Magnetization steps of spins 1/2 on a 16-site fragment of the triangular lattice

All 16 sites have spin s = 1/2. H = Σ J Sᵢ·Sⱼ over 30 bonds:
J = 1 on the path 6–7–…–10, 1–2, 1–4, 2–3, 2–4, 2–5, 3–5, 4–5, 4–7, 4–8, 5–8, 5–9, 6–11, 7–11, 7–12, 8–12, 8–13, 9–13, 9–14, 10–14, 11–12, 11–15, 12–13, 12–15, 13–14, 13–16, 14–16
Bound the lowest energy E(S) of each total spin. With M the total Sᶻ, which M are provably the ground state's in H − hM?

Bounds on E(S) are rounded outwards (lower ones down, upper ones up), and the largest ε is rounded up. Gaps, steps and percentages come from the printed numbers.

The polarized state has E(8) = 30×0.25 = 7.5. A magnon Σ uᵢS⁻ᵢ lowers this by ε if εuᵢ = Σⱼ J sⱼ(uᵢ − uⱼ). Here Σⱼ J sⱼ is 1 on {1,3,6,10,15,16}, 2 on {2,11,14}, 2.5 on {4,5,7,9,12,13} and 3 on {8}, which leads to ε(ε² − (9/2)ε + 13/4)(ε³ − (15/2)ε² + (69/4)ε − 12)(ε⁵ − 9ε⁴ + (59/2)ε³ − (339/8)ε² + (399/16)ε − 141/32)² = 0. The largest ε is the top root of ε³ − (15/2)ε² + (69/4)ε − 12, just under 3.7645. Magnons are bosons whose hard cores and SᶻSᶻ repulsion (J > 0) only raise the energy, so E(8 − k) ≥ 7.5 − 3.7645k, and ε is the saturation field.

For S = 4, split H − 2.1M into solvable pieces, whose minima add up to a lower bound. S(A) sums the spins on the sites A, and a ⊗ b → c gives the sizes of two spins and of their sum. M′ is a piece's own M:
  0.6 S₁·S₄ − 0.6M′ is least at 1/2 ⊗ 1/2 → 0: 0.6×(−0.75) − 0.6×0 = −0.45; likewise S₃·S₅, S₆·S₇, S₉·S₁₀, S₁₂·S₁₅ and S₁₃·S₁₆
  0.2 S₄·S₅ − 0.2M′ is least at 1/2 ⊗ 1/2 → 0: 0.2×(−0.75) − 0.2×0 = −0.15; likewise S₇·S₁₂ and S₉·S₁₃
  0.6 S₂·S(1,3) − 0.9M′ is least at 1/2 ⊗ 1 → 1/2: 0.6×(−1) − 0.9×(1/2) = −1.05; likewise S₁₁·S(6,15) and S₁₄·S(10,16)
  0.05 S₄·S(5,7) is least at 1/2 ⊗ 1 → 1/2: 0.05×(−1) = −0.05; likewise S₅·S(4,9), S₇·S(4,12), S₉·S(5,13), S₁₂·S(7,13) and S₁₃·S(9,12)
  0.2 S(1,2,4)² − 0.6M′ is least at spin 1/2: 0.2×0.75 − 0.6×(1/2) = −0.15; likewise S(2,3,5)², S(6,7,11)², S(9,10,14)², S(11,12,15)² and S(13,14,16)²
  0.3 S(2,4,5)² is least at spin 1/2: 0.3×0.75 = 0.225; likewise S(7,11,12)² and S(9,13,14)²
  0.05 S(4,5,8)² is least at spin 1/2: 0.05×0.75 = 0.0375; likewise S(7,8,12)² and S(8,9,13)²
  0.45 S(4,7,8)² − 0.7M′ is least at spin 1/2: 0.45×0.75 − 0.7×(1/2) = −0.0125; likewise S(5,8,9)² and S(8,12,13)²
Bonds in several pieces get their full J: 0.6 + 0.4 = 1 on 1–2, 1–4, 2–4; 0.6 + 0.2 + 0.1 + 2×0.05 = 1 on 4–5; 0.9 + 2×0.05 = 1 on 4–7; 0.9 + 0.1 = 1 on 4–8 (and bonds equivalent by symmetry). The pieces' fields total 0.9 + 2×0.6 = 2.1 on 1, 2, 3, 6, 10, 11, 14, 15, 16; 0.7 + 2×0.6 + 0.2 = 2.1 on 4, 5, 7, 9, 12, 13; 3×0.7 = 2.1 on 8. Subtract the squares' s(s+1) terms, 8.1. The sum is −6×0.45 − 3×0.15 − 3×1.05 − 6×0.05 − 6×0.15 + 3×0.225 + 3×0.0375 − 3×0.0125 − 8.1 = −14.85, so at M = S, E(S) ≥ −14.85 + 2.1S.

A moment bound minimizes ⟨H⟩ requiring only ⟨O†O⟩ ≥ 0 for spin polynomials O of a given degree, and that S² acts as S(S+1) in the moments used. From degree 2 it also uses two facts about a sector's lowest state: ⟨[H, Sᵢ·Sⱼ×Sₖ]⟩ = 0, and ⟨[O, [H, O]]⟩ ≥ 0 for O = Σ c Sᵢ·Sⱼ. At S = 4 the sizes are 24 (<0.1 s) and 969 (3 s) moments. Certified bounds on E(S), with the pieces retuned for each S:
S | multiplets | magnons ≥ | pieces ≥ | degree 1 ≥ | degree 2 ≥ | trial ≤
7 | 15 | 3.735 | 3.136 | −4.065 | 3.711 | 3.736
6 | 104 | −0.029 | −0.750 | −6.288 | 0.541 | 0.641
5 | 440 | −3.794 | −4.125 | −8.170 | −2.059 | −1.866
4 | 1260 | −7.558 | −6.450 | −9.697 | −4.054 | −3.639
3 | 2548 | −11.323 | −8.250 | −10.807 | −5.609 | −5.199
2 | 3640 | −15.087 | −8.250 | −11.453 | −6.700 | −6.457
1 | 3432 | −18.852 | −8.250 | −11.705 | −7.118 | −6.866
0 | 1430 | −22.616 | −8.250 | −11.634 | −7.128 | −6.821

Relative to the spectrum's width, about 7.5 + 6.866 = 14.366, the worst gaps to the trial energies are 110% for magnons (at S = 0), 21% for pieces (at S = 3), 54% for degree 1 (at S = 7) and 2.9% for degree 2 (at S = 4).

M = S is lowest wherever its trial energy − hS is below the lower bound − hS′ of every other spin S′. That proves these steps below saturation:
  M = 2 between h = −6.457 + 7.118 = 0.661 and −5.609 + 6.457 = 0.848
  M = 5 between h = −1.866 + 4.054 = 2.188 and 0.541 + 1.866 = 2.407
  M = 6 between h = 0.641 + 2.059 = 2.7 and 3.735 − 0.641 = 3.094
  M = 7 between h = 3.736 − 0.541 = 3.195 and 7.5 − 3.736 = 3.764
The widest of these, at 7/8 of the full M, spans 15% of the saturation field. The table leaves M = 0, 1, 3 and 4 undecided.